Saturation field of competing exchange on a bond-depleted pyrochlore lattice, J = (−1, 0.6, 0.6, 0.8)

Spins 1/2 sit on an infinite pyrochlore lattice with 1/3 of its bonds removed. Its 3D cell has four sites (A1, A2, B1, B2), and B2(0,−1,0) is B2 shifted by (0,−1,0) cells. Each cell's eight bonds form four symmetry classes:
class 1, J₁ = −1: A1–B2(0,−1,0), A2–B1(0,1,1) (making dimers)
class 2, J₂ = 0.6: A1–A2, A1–A2(−1,0,0) (making chains)
class 3, J₃ = 0.6: A1–B1, A2–B2 (making dimers)
class 4, J₄ = 0.8: A1–B2, A2–B1(1,0,0) (making dimers)
H = Σ J Sᵢ·Sⱼ − h Σ Sᶻᵢ counts each bond once, with ħ = 1. Bound h*, the least h at which the fully polarized state is a ground state.

Bounds are rounded outwards (lower ones down, upper ones up). Gaps come from the printed bounds.

Let p₁, p₂, p₃, p₄ average the singlet projector Π = 1/4 − S·S by class, and n average ν = 1/2 − Sᶻ. A cell's energy exceeds the polarized state's by 2p₁ − 1.2 p₂ − 1.2 p₃ − 1.6 p₄ + 4hn. Since 0 ≤ Πᵢⱼ ≤ νᵢ + νⱼ, and the antiferromagnetic couplings sum to 2.6 at A1 and 1.4 at B1, h* ≤ 2.6.

Give a magnon, or one flipped spin, the amplitudes u = −2, 4, −2, −1 on A1, A2, B1, B2, changing sign with each step along the third axis. A bond's Π is then (Δu)²/2, and by class Σ(Δu)² is 1² + 2² = 5, 2 × 6² = 72, 25 and 1² + 6² = 37. So h* ≥ (−5 + 0.6 × 72 + 0.6 × 25 + 0.8 × 37)/(2 × 25) = 207/125 = 1.656.

This optimized state lies below the polarized one for h under its entry, by interval arithmetic.
state | h* ≥
one magnon, with Bloch phases (0°, 135°, 0°) per cell | 1.660
A search for compact bound states of two, three or four magnons found none that beats one magnon.

Spread the coefficients of 2p₁ − 1.2 p₂ − 1.2 p₃ − 1.6 p₄ + 4hn over a cluster to make an operator W, perhaps with added terms whose weights cancel over equivalent places. If W ≥ 0, then summing its symmetry copies shows that no state lies below the polarized one, so h* ≤ h. Here is one of 12 clusters tried with tuned weights, the best trade-off of bound and simplicity in its size range:
I, a class-4 bond with four of its five neighbours: A1, B2, A2, A2(−1,0,0), A1(0,1,0), B2(0,−1,0)
The table has the best h at which a search by Newton's method certified each, to 0.001, with the number of free weights in brackets.
cluster | sites | equal weights | tuned weights | added pair terms | added three-site terms | gap relative to 1.660 | seconds
I | 6 | 2.831 | 1.661 (6) | 1.661 (10) | none free | 0.060% | 0.9

At h = 1.67, number the sites of I from 1 to 6 and share out these weights evenly:
Π, class 1, total 2: 1.52 over 1–6; 0.48 over 2–5
Π, class 2, total −1.2: −1.2 over 1–3; 0 over 1–4
Π, class 3, total −1.2: −1.2 over 2–3
Π, class 4, total −1.6: −1.6 over 1–2
ν, A sites, total 3.34: 1.8 over 1; 1.65 over 3; 0.01 over 4; −0.12 over 5
ν, B sites, total 3.34: 2.47 over 2; 0.87 over 6
With 1 to 6 flipped spins, W's lowest levels are 0.0017, 0.012, 0.11, 0.86, 2.5, 6.7. Interval Cholesky factorization proves W ≥ 0.0017 outside the polarized state, where it vanishes, so h* ≤ 1.67. The table's 1.661 comes from a separate certificate at that h, with the weights tuned to seven decimals.

The best upper bound is the table's entry for I with tuned weights, whose certificate isn't printed. So 1.660 ≤ h* ≤ 1.661. The two sides are only 0.001 apart.